# Completing a square for each off-diagonal term: one As–O σ bond and one lone pair of the molecule O=[As]O with its As–O3 bond stretched to 2.45 Å

The molecule AsHO₂ (SMILES O=[As]O, with its heavy atoms numbered from the left), with its As–O3 bond stretched from 1.75 to 2.45 Å. We keep 4 electrons in 3 localized RHF/def2-SVP orbitals, and freeze the other 46. Filled in the mean field: 1 = s(As), 2 = σ(As–O3). Empty: 3 = σ*(As–O3). Only the repulsion integrals that round to at least 20 millihartree in size are kept, and the mean field of the others is included in h.

H = Σ h_pq E_pq + ½ Σ (pq|rs) (E_pq E_rs − δ_qr E_ps), where E_pq = a†_p↑ a_q↑ + a†_p↓ a_q↓. It is defined by these rounded integrals, in units of 5 millihartree, with h_pq = h_qp and (pq|rs) = (qp|rs) = (rs|pq). Any others are zero.
h11 = −345, h22 = −333, h33 = −240, h12 = −19, h13 = −20, h23 = 8
(11|11) = 100, (11|22) = 52, (11|33) = 68, (22|22) = 125, (22|33) = 78, (33|33) = 76
(13|13) = 10, (23|23) = 23
(11|23) = 13, (22|12) = 4, (22|13) = 10, (22|23) = −29, (33|13) = 6
(12|13) = 5

Proved bounds are rounded outwards, the gaps between them come from the printed numbers, and a number after “at most” is rounded up. Means, estimates and other approximate numbers below are rounded one at a time, so a list of them can miss its exact total in the last digit, and one that shows as zero may just be small. The bounds and gains that are used to compare choices come from unrounded coefficients, so a proof with rounded ones can differ from them. Choices that are combined are tuned again together, so their gains do not simply add.

The aim is to bound the lowest energy E with two up and two down electrons from below, by using the Cauchy–Schwarz inequality to trade every term that moves electrons for terms that only count them.

## A trial state

H is small enough to diagonalize numerically, so we use the ground state and its energy to choose a short trial state, allowing up to nine configurations and 30 determinants in all. For an upper bound, mix these configurations, where |2↑↓⟩ means a†_1↑ a†_1↓ a†_2↑ a†_3↓ acting on the vacuum, and so on:
φ1 = |220⟩
φ2 = |202⟩
φ3 = |022⟩
φ4 = |2↑↓⟩ − |2↓↑⟩
φ5 = |↑↓2⟩ − |↓↑2⟩
The determinant |220⟩ has the energy −2·345 − 2·333 + 100 + 125 + 4·52 = −923. By the Slater–Condon rules, the lower triangle of ⟨φi|H + 923|φj⟩ is
φ1: 0
φ2: 23, 181
φ3: 10, 0, 244
φ4: 0, 58, −10, 182
φ5: 0, −38, −30, 8, 304
Take ψ = 50 φ1 − 7 φ2 − 2 φ3 + 2 φ4 − φ5. Then ⟨ψ|H + 923|ψ⟩ = −9451 and ⟨ψ|ψ⟩ = 2563, so E ≤ −923 − 9451/2563 ≤ −926.68.

## The terms to pay for

Write a1 = a_1↑ and b1 = a_1↓, x1 = a1†a1 and y1 = b1†b1 for their occupations, x1′ = 1 − x1, and so on. Let D be the part of H that is diagonal in these occupations. The ground state can be taken even or odd under reversing all spins. Then a term and its mirror image have the same mean, so we add their coefficients, and we average over each determinant and its mirror image. Measured from −923, D has the values
|220⟩ 0, |2↑↓⟩ 68, |↑2↓⟩ 102, |↑↓2⟩ 152, |202⟩ 181, |022⟩ 244

The amplitude of a single hop can depend on the other occupations. Wherever the hop can act, we can rewrite it by using x + x′ = 1 and the fixed numbers of electrons: the x′ add up to 1 and the y′ add up to 1. We choose the form whose pieces will be cheapest, which usually means factors that are rarely 1 in ψ:
a2†a1: −38 + 8 y2 becomes −30 y1′ − 38 y2′ − 30 y3′
a3†a1: −40 + 20 x2 + 20 y2 + 12 y3 becomes 12 y1′ − 8 y2′
a3†a2: 16 + 16 x1 + 26 y1 − 58 y2 becomes −26 y1′ + 58 y2′

The rest of H is then Σ t (X + X†), with these terms.

| term | X | t | 2t ⟨X⟩ in ψ |
| --- | --- | --- | --- |
| 1 | a1†b3†b1a2 | 10 | 0.00 |
| 2 | a1†b3†b1a3 | 10 | 0.00 |
| 3 | a2†b3†b1a1 | 10 | 0.03 |
| 4 | a2†b3†b2a3 | 23 | 0.07 |
| 5 | a3†b3†b1a1 | 10 | −0.78 |
| 6 | a3†b3†b2a2 | 23 | −6.28 |
| 7 | y1′a2†a1 | −30 | −0.05 |
| 8 | y2′a2†a1 | −38 | −0.21 |
| 9 | y3′a2†a1 | −30 | 0.00 |
| 10 | y1′a3†a1 | 12 | 0.00 |
| 11 | y2′a3†a1 | −8 | −0.01 |
| 12 | y1′a3†a2 | −26 | 0.00 |
| 13 | y2′a3†a2 | 58 | −0.63 |

## Choosing how to factor each term

If X = ±A†B, and α and β are positive with αβ ≥ t², then
α A†A + β B†B + t (X + X†) = (αA ± tB)†(αA ± tB)/α + (β − t²/α) B†B ≥ 0.
So the term can be traded for −α A†A − β B†B, which is diagonal. In a state where these two have the means p and q, the best ratio is α/β = q/p, and the trade costs 2|t| √(pq). We want the factoring with the smallest pq, among those with at most two fermion operators in each factor. To estimate p and q, use ψ, adding 0.001 to the probability of every determinant, without normalizing again, so that none is free.

Term 3, a2†b3†b1a1:
(b3a2)†(b1a1): ⟨x2y3⟩ ≈ 0.0075 and ⟨x1y1⟩ ≈ 1.0017, which costs about 1.73
−(b1†a2)†(b3†a1): ⟨x2y1′⟩ ≈ 0.00356 and ⟨x1y3′⟩ ≈ 0.97898, which costs about 1.18
(a1†a2)†(b3†b1): ⟨x1′x2⟩ ≈ 0.00495 and ⟨y1y3′⟩ ≈ 0.97998, which costs about 1.39
(b1†b3)†(a2†a1): ⟨y1′y3⟩ ≈ 0.005 and ⟨x1x2′⟩ ≈ 0.024, which costs about 0.22
−(a1†b3)†(a2†b1): ⟨x1′y3⟩ ≈ 0.004 and ⟨x2′y1⟩ ≈ 0.023, which costs about 0.19
(a1†b1†)†(a2†b3†): ⟨x1′y1′⟩ ≈ 0.0026 and ⟨x2′y3′⟩ ≈ 0.0026, which costs about 0.05
Take (a1†b1†)†(a2†b3†).

Term 4, a2†b3†b2a3:
(b3a2)†(b2a3): ⟨x2y3⟩ ≈ 0.0075 and ⟨x3y2⟩ ≈ 0.0075, which costs about 0.35
−(b2†a2)†(b3†a3): ⟨x2y2′⟩ ≈ 0.0040 and ⟨x3y3′⟩ ≈ 0.0036, which costs about 0.17
(a3†a2)†(b3†b2): ⟨x2x3′⟩ ≈ 0.980 and ⟨y2y3′⟩ ≈ 0.980, which costs about 45.08
(b2†b3)†(a2†a3): ⟨y2′y3⟩ ≈ 0.0241 and ⟨x2′x3⟩ ≈ 0.0241, which costs about 1.11
−(a3†b3)†(a2†b2): ⟨x3′y3⟩ ≈ 0.0036 and ⟨x2′y2⟩ ≈ 0.0040, which costs about 0.17
(a3†b2†)†(a2†b3†): ⟨x3′y2′⟩ ≈ 0.0026 and ⟨x2′y3′⟩ ≈ 0.0026, which costs about 0.12
Take (a3†b2†)†(a2†b3†).

Term 6, a3†b3†b2a2:
(b3a3)†(b2a2): ⟨x3y3⟩ ≈ 0.02546 and ⟨x2y2⟩ ≈ 0.98098, which costs about 7.27
−(b2†a3)†(b3†a2): ⟨x3y2′⟩ ≈ 0.0215 and ⟨x2y3′⟩ ≈ 0.9774, which costs about 6.67
(a2†a3)†(b3†b2): ⟨x2′x3⟩ ≈ 0.02407 and ⟨y2y3′⟩ ≈ 0.97998, which costs about 7.06
(b2†b3)†(a3†a2): ⟨y2′y3⟩ ≈ 0.02407 and ⟨x2x3′⟩ ≈ 0.97998, which costs about 7.06
−(a2†b3)†(a3†b2): ⟨x2′y3⟩ ≈ 0.0215 and ⟨x3′y2⟩ ≈ 0.9774, which costs about 6.67
(a2†b2†)†(a3†b3†): ⟨x2′y2′⟩ ≈ 0.02012 and ⟨x3′y3′⟩ ≈ 0.97642, which costs about 6.45
Take (a2†b2†)†(a3†b3†).

Term 9, y3′a2†a1:
(b3†a2)†(b3†a1): ⟨x2y3′⟩ ≈ 0.9774 and ⟨x1y3′⟩ ≈ 0.9790, which costs about 58.69
−(a1†b3†)†(a2†b3†): ⟨x1′y3′⟩ ≈ 0.001 and ⟨x2′y3′⟩ ≈ 0.003, which costs about 0.10
(y3′)†(a2†a1): ⟨y3′⟩ ≈ 0.979980 and ⟨x1x2′⟩ ≈ 0.024069, which costs about 9.21
(a1†a2)†(y3′): ⟨x1′x2⟩ ≈ 0.00495 and ⟨y3′⟩ ≈ 0.97998, which costs about 4.18
Take −(a1†b3†)†(a2†b3†).

Term 13, y2′a3†a2:
(b2†a3)†(b2†a2): ⟨x3y2′⟩ ≈ 0.02151 and ⟨x2y2′⟩ ≈ 0.00395, which costs about 1.07
−(a2†b2†)†(a3†b2†): ⟨x2′y2′⟩ ≈ 0.02012 and ⟨x3′y2′⟩ ≈ 0.00256, which costs about 0.83
(y2′)†(a3†a2): ⟨y2′⟩ ≈ 0.02407 and ⟨x2x3′⟩ ≈ 0.97998, which costs about 17.82
(a2†a3)†(y2′): ⟨x2′x3⟩ ≈ 0.02407 and ⟨y2′⟩ ≈ 0.02407, which costs about 2.79
Take −(a2†b2†)†(a3†b2†).

## Balancing the squares

Factor the other terms by the same rule. The bound will be the lowest value of what is left of D, so no determinant may be lowered too far. Each proof is tuned with a small margin for rounding and a slight preference for small α and β, which can lower its bound a little. With the ratios that suit ψ, |2↑↓⟩ would be left at about −53.6. Shifting the ratios numerically, to make the lowest value as high as possible, gives these.

| term | t | X | α A†A | β B†B | slack in ψ |
| --- | --- | --- | --- | --- | --- |
| 1 | 10 | (a2†b1†)†(a1†b3†) | 8.63 x2′y1′ | 11.6 x1′y3′ | 0.00 |
| 2 | 10 | (a3†b1†)†(a1†b3†) | 10 x3′y1′ | 10 x1′y3′ | 0.00 |
| 3 | 10 | (a1†b1†)†(a2†b3†) | 22.8 x1′y1′ | 4.39 x2′y3′ | 0.07 |
| 4 | 23 | (a3†b2†)†(a2†b3†) | 23 x3′y2′ | 23 x2′y3′ | 0.14 |
| 5 | 10 | (a1†b1†)†(a3†b3†) | 199 x1′y1′ | 0.51 x3′y3′ | 0.03 |
| 6 | 23 | (a2†b2†)†(a3†b3†) | 137 x2′y2′ | 3.87 x3′y3′ | 0.11 |
| 7 | −30 | −(a1†b1†)†(a2†b1†) | 18.68 x1′y1′ | 48.2 x2′y1′ | 0.00 |
| 8 | −38 | −(a1†b2†)†(a2†b2†) | 203 x1′y2′ | 7.12 x2′y2′ | 0.01 |
| 9 | −30 | −(a1†b3†)†(a2†b3†) | 127 x1′y3′ | 7.09 x2′y3′ | 0.01 |
| 10 | 12 | −(a1†b1†)†(a3†b1†) | 6.43 x1′y1′ | 22.4 x3′y1′ | 0.01 |
| 11 | −8 | −(a1†b2†)†(a3†b2†) | 29.3 x1′y2′ | 2.19 x3′y2′ | 0.00 |
| 12 | −26 | −(a2†b1†)†(a3†b1†) | 22.39 x2′y1′ | 30.2 x3′y1′ | 0.01 |
| 13 | 58 | −(a2†b2†)†(a3†b2†) | 39.77 x2′y2′ | 84.6 x3′y2′ | 0.26 |

What is left of D is
|220⟩ −4.38, |2↑↓⟩ −4.135, |↑2↓⟩ −3.6, |↑↓2⟩ −3.76, |202⟩ −2.89, |022⟩ −2.91
Its lowest value gives E ≥ −923 − 4.38 = −927.38. That is at most 0.70 below the upper bound. The slacks in the table account for 0.65, and determinants that are left above the lowest for 0.03. Rounding accounts for the remaining 0.02.

## Looking for better squares

No ratios can do much better with these squares, because they can't rule out a mixture of determinants with about these probabilities, each including its mirror image, in which the terms lower the energy by as much as the squares allow:
|220⟩ 0.944, |2↑↓⟩ 0.024, |↑2↓⟩ 0.0013, |↑↓2⟩ 0.0018, |202⟩ 0.026, |022⟩ 0.0023
These are rounded, and any under 0.000001 are left out, so they may not add up to exactly 1.

A new square can help only if it rules that mixture out.
- Another factoring can help only if its pq is smaller for the mixture.
- Putting 1 = a†a + aa† between A† and B, for any spin orbital, gives factors with one more fermion operator, which lower fewer determinants.
- A square of two products lets its term lower the energy, whatever its sign in ψ. If the term doesn't really lower the energy, add a third product that cancels the other two on ψ. Its cross terms change other terms' coefficients.

For each term, we scan all the other factorings, and all the ways to insert 1 just once in its present factoring, to find which cost least for the mixture. We also scan the terms' factors for a third product that cancels well. The candidates are the most promising few of each kind, judged by their costs and by the terms' signs in ψ.

With the best unrounded ratios, the squares so far give about −927.31. Here are the candidates that the scan picks, with costs from the unrounded probabilities, and each with the rise from that when all the ratios are balanced again (computed, not proved).
1. Factor some of term 4 as −(b2†a2)†(b3†a3). Its cost for the mixture goes from 0.56 to 0.59. Rise: 0.00.
2. Square a3†b2† + a2†b3† − 2 a1†b1† for term 4. That term's full cost for the mixture is 0.56, and it contributes 0.07 in ψ. Rise: 0.00.
3. Square a1†b3† + a2†b3† − a1†b1† for term 9. That term's full cost for the mixture is 0.17, and it contributes 0.00 in ψ. Rise: 0.00.
4. Factor some of term 10 as (b1†a3)†(b1†a1). Its cost for the mixture goes from 0.03 to 0.05. Rise: 0.00.
5. Square a2†b2† − a3†b2† − 2.5 a2†b3† for term 13. That term's full cost for the mixture is 2.06, and it contributes −0.63 in ψ. Rise: 0.48.
We add them in turn, largest rise first, and keep up to four that each gain more than 0.03 plus 6% of the gap to the upper bound, both alone and on top of those already kept. If together they close less than 15% of that gap, we keep none.
Take candidate 5, for a bound of about −926.83.

We scan again, and try five candidates, but none raises the bound by as much as 0.01 (computed, not proved).

## The improved proof

With |A|² = A†A, subtract
9.2|a2†b2† − a3†b2† − 2.5 a2†b3†|², which takes 9.2 x2′y2′ + 9.2 x3′y2′ + 57.5 x2′y3′ from D
That leaves t = 0 for term 4 and t = 25.8 for term 13.

| term | t | X | α A†A | β B†B | slack in ψ |
| --- | --- | --- | --- | --- | --- |
| 1 | 10 | (a2†b1†)†(a1†b3†) | 6.95 x2′y1′ | 14.4 x1′y3′ | 0.00 |
| 2 | 10 | (a3†b1†)†(a1†b3†) | 10 x3′y1′ | 10 x1′y3′ | 0.00 |
| 3 | 10 | (a1†b1†)†(a2†b3†) | 13.8 x1′y1′ | 7.25 x2′y3′ | 0.06 |
| 5 | 10 | (a1†b1†)†(a3†b3†) | 211 x1′y1′ | 0.48 x3′y3′ | 0.02 |
| 6 | 23 | (a2†b2†)†(a3†b3†) | 156 x2′y2′ | 3.4 x3′y3′ | 0.02 |
| 7 | −30 | −(a1†b1†)†(a2†b1†) | 16.73 x1′y1′ | 53.8 x2′y1′ | 0.00 |
| 8 | −38 | −(a1†b2†)†(a2†b2†) | 212 x1′y2′ | 6.82 x2′y2′ | 0.01 |
| 9 | −30 | −(a1†b3†)†(a2†b3†) | 107 x1′y3′ | 8.42 x2′y3′ | 0.01 |
| 10 | 12 | −(a1†b1†)†(a3†b1†) | 4.64 x1′y1′ | 31.1 x3′y1′ | 0.01 |
| 11 | −8 | −(a1†b2†)†(a3†b2†) | 19.9 x1′y2′ | 3.22 x3′y2′ | 0.00 |
| 12 | −26 | −(a2†b1†)†(a3†b1†) | 18.03 x2′y1′ | 37.5 x3′y1′ | 0.01 |
| 13 | 25.8 | −(a2†b2†)†(a3†b2†) | 11.52 x2′y2′ | 57.8 x3′y2′ | 0.03 |

What is left of D is
|220⟩ −3.88, |2↑↓⟩ −3.695, |↑2↓⟩ −3, |↑↓2⟩ −3.34, |202⟩ −2.54, |022⟩ −2.17
Its lowest value gives E ≥ −923 − 3.88 = −926.88. That is at most 0.20 below the upper bound. The slacks in the table account for 0.17, the squares of three products for 0.00, and determinants that are left above the lowest for 0.03.

## Result

So −926.88 ≤ E ≤ −926.68 is proved for this Hamiltonian. The window is 0.20 wide (about 1.0 millihartree), against the 3.68 by which the upper bound lies below the lowest determinant. Diagonalizing in floating point gives E ≈ −926.69, which isn't part of the proof.

# The same method for 4 electrons in 3 orbitals of the molecule O=[As]O with its As–O3 bond stretched to 2.90 Å

The molecule AsHO₂ (SMILES O=[As]O, with its heavy atoms numbered from the left), with its As–O3 bond stretched from 1.75 to 2.90 Å. Bond lengths in Å: O1–As 1.57. We keep 4 electrons in 3 localized RHF/def2-SVP orbitals, and freeze the other 46. Filled in the mean field: 1 = s(As), 2 = σ(As–O3). Empty: 3 = σ*(O1–As–O3). Only the repulsion integrals that round to at least 10 millihartree in size are kept, and the mean field of the others is included in h.

H = Σ h_pq E_pq + ½ Σ (pq|rs) (E_pq E_rs − δ_qr E_ps), where E_pq = a†_p↑ a_q↑ + a†_p↓ a_q↓. It is defined by these rounded integrals, in units of 5 millihartree, with h_pq = h_qp and (pq|rs) = (qp|rs) = (rs|pq). Any others are zero.
h11 = −337, h22 = −277, h33 = −234, h12 = −13, h13 = 12, h23 = −3
(11|11) = 99, (11|22) = 47, (11|33) = 67, (22|22) = 109, (22|33) = 70, (33|33) = 71
(12|12) = 3, (13|13) = 10, (23|23) = 25
(11|13) = 2, (11|23) = −16, (22|12) = 3, (22|13) = −7, (22|23) = 29, (33|12) = 2, (33|13) = −5
(12|13) = −6

The aim is to bound the lowest energy E with two up and two down electrons from below, by using the Cauchy–Schwarz inequality to trade every term that moves electrons for terms that only count them.

## A trial state

H is small enough to diagonalize numerically, so we use the ground state and its energy to choose a short trial state, allowing up to nine configurations and 30 determinants in all. For an upper bound, mix these configurations, where |2↑↓⟩ means a†_1↑ a†_1↓ a†_2↑ a†_3↓ acting on the vacuum, and so on:
φ1 = |220⟩
φ2 = |202⟩
φ3 = |2↑↓⟩ − |2↓↑⟩
φ4 = |022⟩
φ5 = |↑↓2⟩ − |↓↑2⟩
The determinant |220⟩ has the energy −2·337 − 2·277 + 99 + 109 + 4·47 − 2·3 = −838. By the Slater–Condon rules, the lower triangle of ⟨φi|H + 838|φj⟩ is
φ1: 0
φ2: 25, 114
φ3: 0, −58, 124
φ4: 10, 3, 12, 226
φ5: 0, −18, −4, −12, 232
Take ψ = 50 φ1 − 13 φ2 − 5 φ3 − 2 φ4 − φ5. Then ⟨ψ|H + 838|ψ⟩ = −18698 and ⟨ψ|ψ⟩ = 2725, so E ≤ −838 − 18698/2725 ≤ −844.86.

## The terms to pay for

The ground state can be taken even or odd under reversing all spins. Then a term and its mirror image have the same mean, so we add their coefficients, and we average over each determinant and its mirror image. Measured from −838, D has the values
|220⟩ 0, |2↑↓⟩ 37, |↑2↓⟩ 95, |↑↓2⟩ 113, |202⟩ 114, |022⟩ 226

The amplitude of a single hop can depend on the other occupations. Wherever the hop can act, we can rewrite it by using x + x′ = 1 and the fixed numbers of electrons: the x′ add up to 1 and the y′ add up to 1. We choose the form whose pieces will be cheapest, which usually means factors that are rarely 1 in ψ:
a2†a1: −26 + 6 y2 + 4 x3 + 4 y3 becomes −12 y1′ − 18 y2′ − 16 y3′
a3†a1: 24 + 4 y1 − 14 x2 − 14 y2 − 10 y3 becomes −14 y1′ + 4 y2′
a3†a2: −6 − 20 x1 − 32 y1 + 58 y2 becomes 32 y1′ − 58 y2′

The rest of H is then Σ t (X + X†), with these terms.

| term | X | t | 2t ⟨X⟩ in ψ |
| --- | --- | --- | --- |
| 1 | a1†b2†b1a2 | 3 | 0.00 |
| 2 | a1†b3†b1a2 | −12 | 0.00 |
| 3 | a1†b3†b1a3 | 10 | 0.00 |
| 4 | a2†b2†b1a1 | 3 | 0.06 |
| 5 | a2†b3†b1a1 | −12 | 0.09 |
| 6 | a2†b3†b2a3 | 25 | 0.46 |
| 7 | a3†b3†b1a1 | 10 | −0.73 |
| 8 | a3†b3†b2a2 | 25 | −11.93 |
| 9 | y1′a2†a1 | −12 | −0.02 |
| 10 | y2′a2†a1 | −18 | −0.17 |
| 11 | y3′a2†a1 | −16 | 0.00 |
| 12 | y1′a3†a1 | −14 | 0.00 |
| 13 | y2′a3†a1 | 4 | −0.01 |
| 14 | y1′a3†a2 | 32 | 0.00 |
| 15 | y2′a3†a2 | −58 | −2.77 |

## Choosing how to factor each term

Term 5, a2†b3†b1a1:
(b3a2)†(b1a1): ⟨x2y3⟩ ≈ 0.015 and ⟨x1y1⟩ ≈ 1.002, which costs about 2.94
−(b1†a2)†(b3†a1): ⟨x2y1′⟩ ≈ 0.00347 and ⟨x1y3′⟩ ≈ 0.92861, which costs about 1.36
(a1†a2)†(b3†b1): ⟨x1′x2⟩ ≈ 0.00483 and ⟨y1y3′⟩ ≈ 0.92961, which costs about 1.61
(b1†b3)†(a2†a1): ⟨y1′y3⟩ ≈ 0.005 and ⟨x1x2′⟩ ≈ 0.075, which costs about 0.46
−(a1†b3)†(a2†b1): ⟨x1′y3⟩ ≈ 0.0038 and ⟨x2′y1⟩ ≈ 0.0732, which costs about 0.40
(a1†b1†)†(a2†b3†): ⟨x1′y1′⟩ ≈ 0.0025 and ⟨x2′y3′⟩ ≈ 0.0102, which costs about 0.12
Take (a1†b1†)†(a2†b3†).

Term 6, a2†b3†b2a3:
(b3a2)†(b2a3): ⟨x2y3⟩ ≈ 0.015 and ⟨x3y2⟩ ≈ 0.015, which costs about 0.75
−(b2†a2)†(b3†a3): ⟨x2y2′⟩ ≈ 0.012 and ⟨x3y3′⟩ ≈ 0.011, which costs about 0.57
(a3†a2)†(b3†b2): ⟨x2x3′⟩ ≈ 0.9296 and ⟨y2y3′⟩ ≈ 0.9296, which costs about 46.48
(b2†b3)†(a2†a3): ⟨y2′y3⟩ ≈ 0.0746 and ⟨x2′x3⟩ ≈ 0.0746, which costs about 3.73
−(a3†b3)†(a2†b2): ⟨x3′y3⟩ ≈ 0.011 and ⟨x2′y2⟩ ≈ 0.012, which costs about 0.57
(a3†b2†)†(a2†b3†): ⟨x3′y2′⟩ ≈ 0.0102 and ⟨x2′y3′⟩ ≈ 0.0102, which costs about 0.51
Take (a3†b2†)†(a2†b3†).

Term 8, a3†b3†b2a2:
(b3a3)†(b2a2): ⟨x3y3⟩ ≈ 0.06822 and ⟨x2y2⟩ ≈ 0.92290, which costs about 12.55
−(b2†a3)†(b3†a2): ⟨x3y2′⟩ ≈ 0.0644 and ⟨x2y3′⟩ ≈ 0.9194, which costs about 12.17
(a2†a3)†(b3†b2): ⟨x2′x3⟩ ≈ 0.07456 and ⟨y2y3′⟩ ≈ 0.92961, which costs about 13.16
(b2†b3)†(a3†a2): ⟨y2′y3⟩ ≈ 0.07456 and ⟨x2x3′⟩ ≈ 0.92961, which costs about 13.16
−(a2†b3)†(a3†b2): ⟨x2′y3⟩ ≈ 0.0644 and ⟨x3′y2⟩ ≈ 0.9194, which costs about 12.17
(a2†b2†)†(a3†b3†): ⟨x2′y2′⟩ ≈ 0.0630 and ⟨x3′y3′⟩ ≈ 0.9184, which costs about 12.03
Take (a2†b2†)†(a3†b3†).

Term 14, y1′a3†a2:
(b1†a3)†(b1†a2): ⟨x3y1′⟩ ≈ 0.0038 and ⟨x2y1′⟩ ≈ 0.0035, which costs about 0.23
−(a2†b1†)†(a3†b1†): ⟨x2′y1′⟩ ≈ 0.00137 and ⟨x3′y1′⟩ ≈ 0.00100, which costs about 0.07
(y1′)†(a3†a2): ⟨y1′⟩ ≈ 0.00483 and ⟨x2x3′⟩ ≈ 0.92961, which costs about 4.29
(a2†a3)†(y1′): ⟨x2′x3⟩ ≈ 0.074560 and ⟨y1′⟩ ≈ 0.004835, which costs about 1.22
Take −(a2†b1†)†(a3†b1†).

Term 15, y2′a3†a2:
(b2†a3)†(b2†a2): ⟨x3y2′⟩ ≈ 0.0644 and ⟨x2y2′⟩ ≈ 0.0115, which costs about 3.16
−(a2†b2†)†(a3†b2†): ⟨x2′y2′⟩ ≈ 0.0630 and ⟨x3′y2′⟩ ≈ 0.0102, which costs about 2.94
(y2′)†(a3†a2): ⟨y2′⟩ ≈ 0.07456 and ⟨x2x3′⟩ ≈ 0.92961, which costs about 30.54
(a2†a3)†(y2′): ⟨x2′x3⟩ ≈ 0.0746 and ⟨y2′⟩ ≈ 0.0746, which costs about 8.65
Take −(a2†b2†)†(a3†b2†).

## Balancing the squares

Factor the other terms by the same rule. With the ratios that suit ψ, |2↑↓⟩ would be left at about −66.4. Shifting the ratios numerically, to make the lowest value as high as possible, gives these.

| term | t | X | α A†A | β B†B | slack in ψ |
| --- | --- | --- | --- | --- | --- |
| 1 | 3 | (a2†b1†)†(a1†b2†) | 3 x2′y1′ | 3 x1′y2′ | 0.00 |
| 2 | −12 | (a2†b1†)†(a1†b3†) | 13.5 x2′y1′ | 10.67 x1′y3′ | 0.00 |
| 3 | 10 | (a3†b1†)†(a1†b3†) | 10 x3′y1′ | 10 x1′y3′ | 0.00 |
| 4 | 3 | (a1†b1†)†(a2†b2†) | 17 x1′y1′ | 0.53 x2′y2′ | 0.12 |
| 5 | −12 | (a1†b1†)†(a2†b3†) | 85.6 x1′y1′ | 1.69 x2′y3′ | 0.23 |
| 6 | 25 | (a3†b2†)†(a2†b3†) | 25 x3′y2′ | 25 x2′y3′ | 0.92 |
| 7 | 10 | (a1†b1†)†(a3†b3†) | 115 x1′y1′ | 0.87 x3′y3′ | 0.23 |
| 8 | 25 | (a2†b2†)†(a3†b3†) | 50.9 x2′y2′ | 12.28 x3′y3′ | 2.50 |
| 9 | −12 | −(a1†b1†)†(a2†b1†) | 8.79 x1′y1′ | 16.4 x2′y1′ | 0.00 |
| 10 | −18 | −(a1†b2†)†(a2†b2†) | 140 x1′y2′ | 2.32 x2′y2′ | 0.02 |
| 11 | −16 | −(a1†b3†)†(a2†b3†) | 139 x1′y3′ | 1.85 x2′y3′ | 0.02 |
| 12 | −14 | −(a1†b1†)†(a3†b1†) | 11.47 x1′y1′ | 17.1 x3′y1′ | 0.02 |
| 13 | 4 | −(a1†b2†)†(a3†b2†) | 39 x1′y2′ | 0.42 x3′y2′ | 0.00 |
| 14 | 32 | −(a2†b1†)†(a3†b1†) | 36 x2′y1′ | 28.45 x3′y1′ | 0.01 |
| 15 | −58 | −(a2†b2†)†(a3†b2†) | 72.9 x2′y2′ | 46.15 x3′y2′ | 2.18 |

What is left of D is
|220⟩ −13.15, |2↑↓⟩ −13.055, |↑2↓⟩ −12.61, |↑↓2⟩ −12.45, |202⟩ −12.65, |022⟩ −11.86
Its lowest value gives E ≥ −838 − 13.15 = −851.15. That is at most 6.29 below the upper bound. The slacks in the table account for 6.25, and determinants that are left above the lowest for 0.04.

## Looking for better squares

No ratios can do much better with these squares, because they can't rule out a mixture of determinants with about these probabilities, each including its mirror image, in which the terms lower the energy by as much as the squares allow:
|220⟩ 0.497, |2↑↓⟩ 0.373, |↑2↓⟩ 0.0049, |↑↓2⟩ 0.0039, |202⟩ 0.118, |022⟩ 0.0037
These are rounded, and any under 0.000001 are left out, so they may not add up to exactly 1.

With the best unrounded ratios, the squares so far give about −851.04. Here are the candidates that the scan picks, with costs from the unrounded probabilities, and each with the rise from that when all the ratios are balanced again (computed, not proved).
1. Factor some of term 1 as (b1†b2)†(a1†a2). Its cost for the mixture goes from 0.01 to 0.05. Rise: 0.00.
2. Square a1†b1† − a2†b3† − 0.54 a2†b2† for term 5. That term's full cost for the mixture is 0.63, and it contributes 0.09 in ψ. Rise: 0.00.
3. Square a3†b2† + a2†b3† + 0.77 a2†b2† for term 6. That term's full cost for the mixture is 9.31, and it contributes 0.46 in ψ. Rise: 5.64.
4. Factor some of term 12 as (b1†a3)†(b1†a1). Its cost for the mixture goes from 0.08 to 0.14. Rise: 0.00.
5. Square a2†b2† + a3†b2† + 1.6 a2†b3† for term 15. That term's full cost for the mixture is 17.20, and it contributes −2.77 in ψ. Rise: 5.62.
Take candidate 3, for a bound of about −845.40.

We scan again, and try five candidates, but none raises the bound by as much as 0.01 (computed, not proved).

## The improved proof

With |A|² = A†A, subtract
25|a3†b2† + a2†b3† + 0.77 a2†b2†|², which takes 25 x3′y2′ + 25 x2′y3′ + 14.8225 x2′y2′ from D
That leaves t = 0 for term 6 and t = −19.5 for term 15.

| term | t | X | α A†A | β B†B | slack in ψ |
| --- | --- | --- | --- | --- | --- |
| 1 | 3 | (a2†b1†)†(a1†b2†) | 3 x2′y1′ | 3 x1′y2′ | 0.00 |
| 2 | −12 | (a2†b1†)†(a1†b3†) | 10.15 x2′y1′ | 14.2 x1′y3′ | 0.00 |
| 3 | 10 | (a3†b1†)†(a1†b3†) | 10 x3′y1′ | 10 x1′y3′ | 0.00 |
| 4 | 3 | (a1†b1†)†(a2†b2†) | 14 x1′y1′ | 0.65 x2′y2′ | 0.12 |
| 5 | −12 | (a1†b1†)†(a2†b3†) | 34.9 x1′y1′ | 4.13 x2′y3′ | 0.18 |
| 7 | 10 | (a1†b1†)†(a3†b3†) | 170 x1′y1′ | 0.59 x3′y3′ | 0.06 |
| 8 | 25 | (a2†b2†)†(a3†b3†) | 91.3 x2′y2′ | 6.85 x3′y3′ | 0.02 |
| 9 | −12 | −(a1†b1†)†(a2†b1†) | 6.58 x1′y1′ | 21.9 x2′y1′ | 0.00 |
| 10 | −18 | −(a1†b2†)†(a2†b2†) | 153 x1′y2′ | 2.12 x2′y2′ | 0.02 |
| 11 | −16 | −(a1†b3†)†(a2†b3†) | 101 x1′y3′ | 2.54 x2′y3′ | 0.02 |
| 12 | −14 | −(a1†b1†)†(a3†b1†) | 6.45 x1′y1′ | 30.4 x3′y1′ | 0.01 |
| 13 | 4 | −(a1†b2†)†(a3†b2†) | 21 x1′y2′ | 0.77 x3′y2′ | 0.00 |
| 14 | 32 | −(a2†b1†)†(a3†b1†) | 26.95 x2′y1′ | 38 x3′y1′ | 0.01 |
| 15 | −19.5 | −(a2†b2†)†(a3†b2†) | 12.19 x2′y2′ | 31.2 x3′y2′ | 0.11 |

What is left of D is
|220⟩ −7.44, |2↑↓⟩ −7.32, |↑2↓⟩ −6.8, |↑↓2⟩ −6.5, |202⟩ −7.0825, |022⟩ −5.93
Its lowest value gives E ≥ −838 − 7.44 = −845.44. That is at most 0.58 below the upper bound. The slacks in the table account for 0.55, the squares of three products for 0.00, and determinants that are left above the lowest for 0.03.

## Result

So −845.44 ≤ E ≤ −844.86 is proved for this Hamiltonian. The window is 0.58 wide (about 2.9 millihartree), against the 6.86 by which the upper bound lies below the lowest determinant. Diagonalizing in floating point gives E ≈ −844.87, which isn't part of the proof.